11 repelling beads joined by 10 springs into a tree

Classical beads a to k move in three dimensions. Each of the springs ab, bc, bk, cd, cj, de, dh, di, ef, eg has the energy r²/2, and each of the 55 pairs of beads adds 1/r, r being their distance. Springs can cross. Enclose the lowest energy E₀.

Bounds are rounded outwards (lower ones down, upper ones up), the best c down, and energies in other dimensions up. Unless stated otherwise, gaps come from the printed bounds.

For any w > 0, 1/r ≥ m(w) − wr²/2 with m = (3/2)w^(1/3), and equality at w = 1/r³. Giving each pair a weight w leaves Σ m(w) plus a quadratic form in the positions, with the matrix Ω = L − L(w), where L is the springs' graph Laplacian and L(w) that of the weights. So Ω ⪰ 0 proves E₀ ≥ Σ m(w).

Equal weights. The degrees are 1, 3, 3, 4, 3, 1, 1, 1, 1, 1, 1, and det(λ − L) = λ(λ − 1)³(λ⁷ − 17λ⁶ + 111λ⁵ − 349λ⁴ + 541λ³ − 383λ² + 115λ − 11). Its lowest nonzero root, 0.1756, must cover the eigenvalue 11w of L(w), so w = 0.01596 (rounded down) and E₀ ≥ 20.77.

Paths. There are 10, 15, 16, 10, 4 pairs at graph distances D = 1, 2, 3, 4, 5. Try w = c/D³. By Cauchy–Schwarz a pair's r² is at most D times the sum of r² along a shortest path, so it loads each spring there by c/D², shared equally among such paths. The loads, divided by c, are
cd: 1 + 5/4 + 10/9 + 10/16 + 4/25 = 4.1461
de: 1 + 5/4 + 8/9 + 6/16 + 4/25 = 3.6739
bc: 1 + 4/4 + 7/9 + 8/16 + 4/25 = 3.4378
dh di: 1 + 3/4 + 4/9 + 2/16 = 2.3194
cj: 1 + 2/4 + 5/9 + 2/16 = 2.1806
ef eg: 1 + 2/4 + 3/9 + 2/16 + 2/25 = 2.0383
ab bk: 1 + 2/4 + 2/9 + 3/16 + 2/25 = 1.9897
Loads up to 1 keep Ω ⪰ 0, so c ≈ 0.2412. The unrounded c gives m ≈ 0.9337, 0.4669, 0.3112, 0.2334, 0.1867 and E₀ ≥ 24.40. Testing Ω directly allows c = 0.3446, for 27.48.

Free weights. E is convex in the Gram matrix of the beads, so its minimum in 10 dimensions is easy to find, and its unrounded distances give the best w, here rounded down.
pairs | D | r | w | m | r in 3D
ab bk | 1 | 1.246 | 0.516 | 1.2031 | 1.25
bc | 1 | 1.669 | 0.215 | 0.8986 | 1.67
cd | 1 | 1.866 | 0.153 | 0.8023 | 1.87
cj | 1 | 1.226 | 0.542 | 1.2230 | 1.22
de | 1 | 1.753 | 0.185 | 0.8547 | 1.76
dh di | 1 | 1.277 | 0.48 | 1.1745 | 1.27
ef eg | 1 | 1.259 | 0.501 | 1.1913 | 1.26
ac ck | 2 | 2.693 | 0.0512 | 0.5570 | 2.70
ak | 2 | 1.779 | 0.177 | 0.8422 | 1.77
bd | 2 | 3.417 | 0.025 | 0.4386 | 3.43
bj | 2 | 2.185 | 0.0958 | 0.6864 | 2.17
ce | 2 | 3.404 | 0.0253 | 0.4404 | 3.42
ch ci | 2 | 2.527 | 0.0619 | 0.5934 | 2.52
df dg | 2 | 2.791 | 0.0459 | 0.5371 | 2.81
dj | 2 | 2.602 | 0.0567 | 0.5763 | 2.61
eh ei | 2 | 2.326 | 0.0794 | 0.6447 | 2.33
fg | 2 | 1.771 | 0.18 | 0.8469 | 1.75
hi | 2 | 1.988 | 0.127 | 0.7540 | 1.97
ad dk | 3 | 4.360 | 0.012 | 0.3434 | 4.37
aj jk | 3 | 3.072 | 0.0345 | 0.4883 | 3.06
be | 3 | 4.945 | 0.00826 | 0.3032 | 5.08
bh bi | 3 | 3.884 | 0.017 | 0.3857 | 3.80
cf cg | 3 | 4.352 | 0.0121 | 0.3444 | 4.38
ej | 3 | 3.901 | 0.0168 | 0.3842 | 3.72
fh fi gh gi | 3 | 3.232 | 0.0296 | 0.4640 | 2.97–3.50
hj ij | 3 | 3.255 | 0.029 | 0.4608 | 3.41
ae ek | 4 | 5.853 | 0.00498 | 0.2562 | 6.02
ah ai hk ik | 4 | 4.766 | 0.00923 | 0.3146 | 4.47–4.84
bf bg | 4 | 5.850 | 0.00499 | 0.2563 | 6.02
fj gj | 4 | 4.771 | 0.0092 | 0.3143 | 4.56
af ag fk gk | 5 | 6.731 | 0.00327 | 0.2226 | 6.83–7.05
Ω has the diagonal 0.179, 1.58, 1.814, 2.505, 1.594, 0.181, 0.181, 0.128, 0.128, 0.143, 0.179, and exact elimination finds only the positive pivots 0.179, 0.274, 0.271, 0.604, 0.932, 0.0007, 0.0005, 0.0007, 0.0004, 0.0002. So E₀ ≥ 30.556. Weights of 14 digits (0.01 s) give 30.571, and with the best of 150 descents in 3D,
30.571 ≤ E₀ ≤ 30.595.

Relative to the upper bound, the gap is 32% with equal weights, 20% with paths, 10% with the best c and 0.078% with free weights. The relaxed optimum spans 6 dimensions (numerically), with Σx² = 60.5, 4.50, 2.75, 1.98, 1.58, 1.57 along its principal axes. The trial has Σx² = 63.3, 5.70, 5.04. Of the gap, from unrounded values, 0.5% is the quadratic form Ω, and the tangents lose 99.5%, led by the rows of fh (55.5%), ah (12.0%) and hj (9.0%). The best energies found in 1D (34.767) and in 2D (30.761) obey the same bound.